A moment hierarchy for spins 5/2 on a polyhedron of 11 triangles, 3 quadrilaterals and 3 pentagons

All 15 sites have spin s = 5/2. H = Σ J Sᵢ·Sⱼ over 30 bonds:
J = 1 on the path 1–2–…–15, 1–3, 1–10, 1–11, 2–5, 2–6, 3–12, 4–12, 4–14, 5–14, 6–8, 7–9, 7–15, 8–10, 9–15, 11–13, 13–15
It has 4.7×10¹¹ states and 6 site symmetries. Enclose its ground-state energy E₀.

Bounds are rounded outwards (lower ones down, upper ones up). Gaps and percentages come from the printed bounds.

Luttinger–Tisza. The matrix J has det(x − J) = (x + 2)⁵(x − 4)(x³ − 2x² − 4x + 4)(x³ − 2x² − x + 1)². Its lowest eigenvalue is −2 (5-fold), so J + μ ⪰ 0 for μ = 2. Then H + ½Σ μSᵢ² is a sum of squares, and E₀ ≥ −½Σ μ s(s+1) = −½(15×2×8.75) ≥ −131.25. With s² instead, unentangled states have ⟨H⟩ ≥ −93.75.

Or split H into solvable pieces and their symmetry images, and add up the minima. S(A) sums the spins on the sites A:
  0.5 S(1,2,3)² ≥ 0.5×(1/2)×(3/2) = 0.375; likewise S(4,5,14)² and S(11,12,13)²
  0.5 S(1,10,11)² ≥ 0.5×(1/2)×(3/2) = 0.375; likewise S(2,5,6)² and S(13,14,15)²
  0.5 S(3,4,12)² ≥ 0.5×(1/2)×(3/2) = 0.375
  0.5 S(6,7,8)² ≥ 0.5×(1/2)×(3/2) = 0.375; likewise S(7,9,15)² and S(8,9,10)²
Subtract the squares' s(s+1) terms, 15×8.75 = 131.25. So E₀ ≥ 3×0.375 + 3×0.375 + 0.375 + 3×0.375 − 131.25 = −127.5. Luttinger–Tisza's optimum would make 0.5 S(1,2,3)² ≈ 0.00, below its minimum.

From above, couple spins of sizes a and b to c (a ⊗ b → c), step by step. In a coupled state Sᵢ acts as gᵢS(A) (projection theorem), with g = 1 at first. Joining A to B adds the energy K times the product S(A)·S(B), where K = Σ J gᵢgⱼ over the bonds between them:
  Align S(1,6,9) to 15/2: g = 1/3.
  Align S(2,7,10) to 15/2: g = 1/3.
  Align S(3,5,11,15) to 10: g = 1/4.
  Align S(4,13) to 5: g = 1/2.
  Align S(12,14) to 5: g = 1/2.
  S(4,13) with S(12,14), 5 ⊗ 5 → 5: product (30 − 30 − 30)/2 = −15, K = 4×1×(1/2)×(1/2) = 1, energy −15; g scales by 1/2 and 1/2.
  S(1,6,9) with S(2,7,10), 15/2 ⊗ 15/2 → 7: product (56 − 63.75 − 63.75)/2 = −35.75, K = 6×1×(1/3)×(1/3) = 2/3, energy −143/6; g scales by 1/2 and 1/2.
  S(3,5,11,15) with S(4,12,13,14), 10 ⊗ 5 → 5: product (30 − 110 − 30)/2 = −55, K = 8×1×(1/4)×(1/4) = 0.5, energy −27.5; g scales by (110 − 55)/30 = 11/6 and −5/6.
  S(3,4,5,11…15) with S₈, 5 ⊗ 5/2 → 15/2: product (63.75 − 30 − 8.75)/2 = 12.5, K = 0, energy 0; g scales by (30 + 12.5)/63.75 = 2/3 and 1/3.
  S(1,2,6,7,9,10) with S(3,4,5,8,11…15), 7 ⊗ 15/2 → 1/2: product (0.75 − 56 − 63.75)/2 = −59.5, K = 8×1×(1/6)×(11/36) + 4×1×(1/6)×(1/3) = 17/27, energy −2023/54.
So E₀ ≤ −15 − 143/6 − 27.5 − 2023/54 = −5605/54, with S = 1/2.

Matrix-product states of spin 1/2 keeping 10, 30, 100 and 300 multiplets (61 s) certify E₀ ≤ −105.22, −108.66, −109.56 and −109.83. From below, minimize ⟨H⟩ over moments that obey ⟨O†O⟩ ≥ 0 for O in a growing span of operators, and two commutator conditions that any ground state meets. Quadratics are Sᵢ·Sⱼ, Sᵢ×Sⱼ and the symmetric traceless tensors SᵢᵃSⱼᵇ (also with i = j). Gaps are relative to the best trial energy, −109.83:
  the identity and the 15 spins, which is Luttinger–Tisza with the best μ (22 moments, <0.1 s): E₀ ≥ −131.25, gap 20%
  + quadratics on the 30 bonds (313 moments, 0.1 s): E₀ ≥ −115.92, gap 5.5%
  + quadratics on 78 pairs within distance 2 (942 moments, 1 s): E₀ ≥ −115.37, gap 5.0%
  + quadratics on all 105 pairs (996 moments, 2 s): E₀ ≥ −114.97, gap 4.7%
  + ⟨[H, Sᵢ·Sⱼ×Sₖ]⟩ = 0 (996 moments, 2 s): E₀ ≥ −114.81, gap 4.5%
  + ⟨[O†, [H, O]]⟩ ≥ 0 (996 moments, 9 s): E₀ ≥ −113.74, gap 3.6%
So −7.583 ≤ E₀/15 ≤ −7.322. Entanglement gains at least −93.75 + 109.83 = 16.08, and the enclosure's width, 3.91, is 24% of that.

The quadratics gain 16.28 in reaching −114.97. That bound falls to −117.35 (15% of the gain lost) without Sᵢ·Sⱼ, falls to −129.95 (92% of the gain lost) without Sᵢ×Sⱼ and falls to −115.07 (under 1% of the gain lost) without the tensors.

Uncertified mean ⟨Sᵢ·Sⱼ⟩ in the last relaxation (trial state in brackets), for 42 of the 105 pairs:
  distance 1: −3.71 (−3.43) on 3 pairs like 1–2, −3.87 (−3.78) on 6 pairs like 1–3, −3.65 (−3.51) on 6 pairs like 1–10, −4.06 (−3.93) on 3 pairs like 1–11, −3.82 (−3.68) on 3 pairs like 3–4, −3.95 (−3.74) on 6 pairs like 6–7, −3.41 (−3.51) on 3 pairs like 7–8
  distance 2: 1.04 (−1.02) on 6 pairs like 1–4
  distance 3: −2.80 (−2.67) on 6 pairs like 1–7
The pieces' gap of 16% arises as the trial state's unrounded correlations give 0.5 S(1,2,3)² ≈ 2.1 against 0.375, 0.5 S(1,10,11)² ≈ 2.2 against 0.375, 0.5 S(3,4,12)² ≈ 2.1 against 0.375 and 0.5 S(6,7,8)² ≈ 2.1 against 0.375.

With ⟨H⟩ at most the trial energy, quadratics and commutators certify that in any ground state ⟨Sᵢ·Sⱼ⟩, averaged over the 3 pairs like 1–2, is in [−6.82, 1.67], which leaves its sign open. Likewise S(S+1) ≤ 21, so the total spin is at most 7/2.